Beyond T2 with three-electron density matrices: 1,4-dioxin (C₄H₄O₂) with C1–H1 at 1.6 Å, (6e, 6o)

The model geometry is planar D2h, with these bond lengths in Å: C1–C2, C3–C4 1.32; C1–O2, C2–O1, C3–O1, C4–O2 1.39; C1–H1, C2–H2, C3–H3, C4–H4 1.08. Angles: C3–O1–C2 112°, H2–C2–O1 112°. From there C1–H1 is set to 1.6 Å, the pieces moving rigidly. H is the Coulomb Hamiltonian of 6 electrons in the 6 natural orbitals of a ¹A′ CASSCF/6-31G solution, with 19 inner orbitals (16 a′, 3 a″) kept full. This finite model is defined by its integrals in double precision, and its lower bounds say nothing about the continuum.

Orbitals (Cs labels; main atomic weights):
1 (a′): σ(C1–C2); C2 2p 36%, C1 2p 26%, C1 2s 23%
2 (a″): π(C1–C2); C1 2p 49%, C2 2p 48%
3 (a′): σ(C1–H1); H1 1s 46%, C1 2p 39%
4 (a′): σ*(C1–H1); H1 1s 53%, C1 2p 27%
5 (a″): π*(C1–C2); C1 2p 47%, C2 2p 47%
6 (a′): σ*(C1–C2); C2 2s 27%, C1 2p 26%, C2 2p 22%

The determinant Φ with occupations |222000⟩ lies at −303.2081 hartree. E is H's lowest singlet eigenvalue, in millihartree (mEh) from there, and −E will be called the correlation energy. How much of the gap that the two-electron conditions leave do the four three-electron conditions close, and which of them matter?

Energy bounds are rounded outwards (lower ones down, upper ones up). The gaps and percentages that follow come from the printed numbers, except the last sentence's shares, which are rounded to add up to 100%.

⟨H⟩ is linear in the one- and two-electron density matrices (the moments), so its minimum under conditions that every state obeys is a lower bound, here certified in interval arithmetic. The minimizing moments are called the optimum. With annihilators a, occupations n = a†a and their total N, ⟨B†B⟩ ≥ 0 for any linear combination B of monomials aa (D), a†a† (Q) or a†a (G). For aaa (T1) or a†aa (T2), the three-electron terms cancel in ⟨B†B + BB†⟩ ≥ 0. The moments are spin-invariant, and obey the sum rules ⟨X(N − 6)⟩ = ⟨XS_z⟩ = 0 for X = 1 or a†a.

Full CI (95 ¹A′ functions) gives a state Ψ with the leading weights |222000⟩ 0.910, |220200⟩ 0.037, |202020⟩ 0.031, |112011⟩ 0.0082, |211110⟩ 0.0054, |022002⟩ 0.0025. Ψ proves E ≤ −100.8768 and is numerically exact, so a lower bound's gap to that is its own slack. With two-electron moments alone:
conditions | E ≥ | gap | gap over −E | seconds
DQG | −108.16 | 7.2832 | 7.2% | 0.2
DQG+T1 | −102.485 | 1.6082 | 1.6% | 0.3
DQG+T1+T2 | −101.156 | 0.2792 | 0.28% | 1.2

T1 and T2 each ask only that a sum of two squares be positive. With three-electron moments as further unknowns, each square can be held positive alone: ⟨B†B⟩ ≥ 0 for B of type aaa (D3) and a†a†a† (Q3), which add up to T1, and a†aa (E3) and a†a†a (F3), which add up to T2. The sum rules, now also with X = a†a†aa, tie the 20 electron triples to the 15 pairs. The unknowns grow from 204 to 1,579, and the new conditions are matrices of these sizes, by spatial symmetry.
operators | a′ | a″
D3, Q3, spin 1/2 | 36 | 34
D3, Q3, spin 3/2 | 8 | 12
E3, F3, spin 1/2 | 112 | 104
E3, F3, spin 3/2 | 44 | 46

Each line below adds some of them to DQG+T1+T2. An eigenvalue is the least value of a condition's mean square over B with coefficients of norm 1, and the last column has those below −10⁻⁵ of the conditions left out, at the optimum found. That optimum is uncertified. Its three-electron moments do not enter ⟨H⟩ and need not be unique, so one violated inequality can sometimes be mended at no cost, even where the whole condition cannot.
added | E ≥ | gap over −E | share of the DQG+T1+T2 gap closed | seconds | eigenvalues
D3 and Q3 | −101.153 | 0.27% | 1.1% | 6.9 | E3 −0.0021, F3 −0.0023
E3 | −100.9083 | 0.031% | 89% | 8.2 | D3 −0.00001, Q3 −0.00012, F3 −0.00022
F3 | −100.9159 | 0.039% | 86% | 8.9 | D3 −0.00022, E3 −0.00031
E3 and F3 | −100.8823 | 0.0055% | 98% | 8.9 | –
all four | −100.8821 | 0.0053% | 98% | 11 | –

With D3 and Q3, the optimum violates F3, for example on orbitals 1 [σ(C1–C2)], 2 [π(C1–C2)], 4 [σ*(C1–H1)], 5 [π*(C1–C2)] and 6 [σ*(C1–C2)]. Take B₁ = a†₅↑a†₆↑a₆↓, B₂ = a†₄↑a†₅↑a₄↓ and B₃ = a†₁↑a†₂↑a₆↓.
rounded mean of | Ψ | optimum
B₁†B₁ = (1−n₅↑)(1−n₆↑)n₆↓ = n₆↓ − n₅↑n₆↓ − n₆↑n₆↓ + n₅↑n₆↑n₆↓ | 0.00145 | 0.00134
B₂†B₂ = (1−n₄↑)n₄↓(1−n₅↑) | 0.00051 | 0.00061
B₃†B₃ = (1−n₁↑)(1−n₂↑)n₆↓ | 0.00032 | 0.00013
B₁†B₂ = −(1−n₅↑)a†₄↑a†₆↓a₆↑a₄↓ | 0.00036 | 0.00041
B₁†B₃ = n₆↓a†₁↑a†₂↑a₆↑a₅↑ | −0.00056 | −0.00032
B₂†B₃ = a†₄↓a₅↑a₄↑a†₁↑a†₂↑a₆↓ = a†₁↑a†₂↑a†₄↓a₆↓a₅↑a₄↑ | 0.00000 | 0.00027
For B = B₁ − B₂ + 2B₃, the last column gives ⟨B†B⟩ = 0.00134 + 0.00061 + 4×0.00013 − 2×0.00041 − 4×0.00032 − 4×0.00027 = −0.00071, against 0.00028 in Ψ. T2 lets this pass, because the optimum's ⟨BB†⟩ is about 3.7, which makes up for it. Imposing this 3×3 block alone gains next to nothing.

The optima can be compared with Ψ. In this selection, n with no arrow counts both spins, and S is an orbital's spin.
rounded mean of | Ψ | all four | DQG+T1+T2 | DQG
n₁ | 1.983 | 1.983 | 1.982 | 1.980
n₂ | 1.919 | 1.919 | 1.918 | 1.907
n₃ | 1.914 | 1.914 | 1.913 | 1.910
n₄ | 0.087 | 0.087 | 0.087 | 0.093
n₅ | 0.081 | 0.081 | 0.082 | 0.091
n₆ | 0.017 | 0.017 | 0.018 | 0.019
a†₄↑a†₄↓a₃↓a₃↑ | −0.193 | −0.193 | −0.194 | −0.200
a†₅↑a†₅↓a₂↓a₂↑ | −0.175 | −0.175 | −0.175 | −0.184
a†₆↑a†₆↓a₁↓a₁↑ | −0.053 | −0.053 | −0.054 | −0.061
S₂·S₅ | −0.005 | −0.005 | −0.005 | −0.005
S₁·S₆ | −0.005 | −0.005 | −0.005 | −0.005

So −100.8821 ≤ E ≤ −100.8768. The three-electron conditions divide the gap by about 0.2792/0.0053 = 53, for 9.2 times the run time. What is left is the sum of the certificate's squares in Ψ. In the one found, before rounding, F3 holds 49%, E3 holds 46%, D3 holds 3% and the others 2%.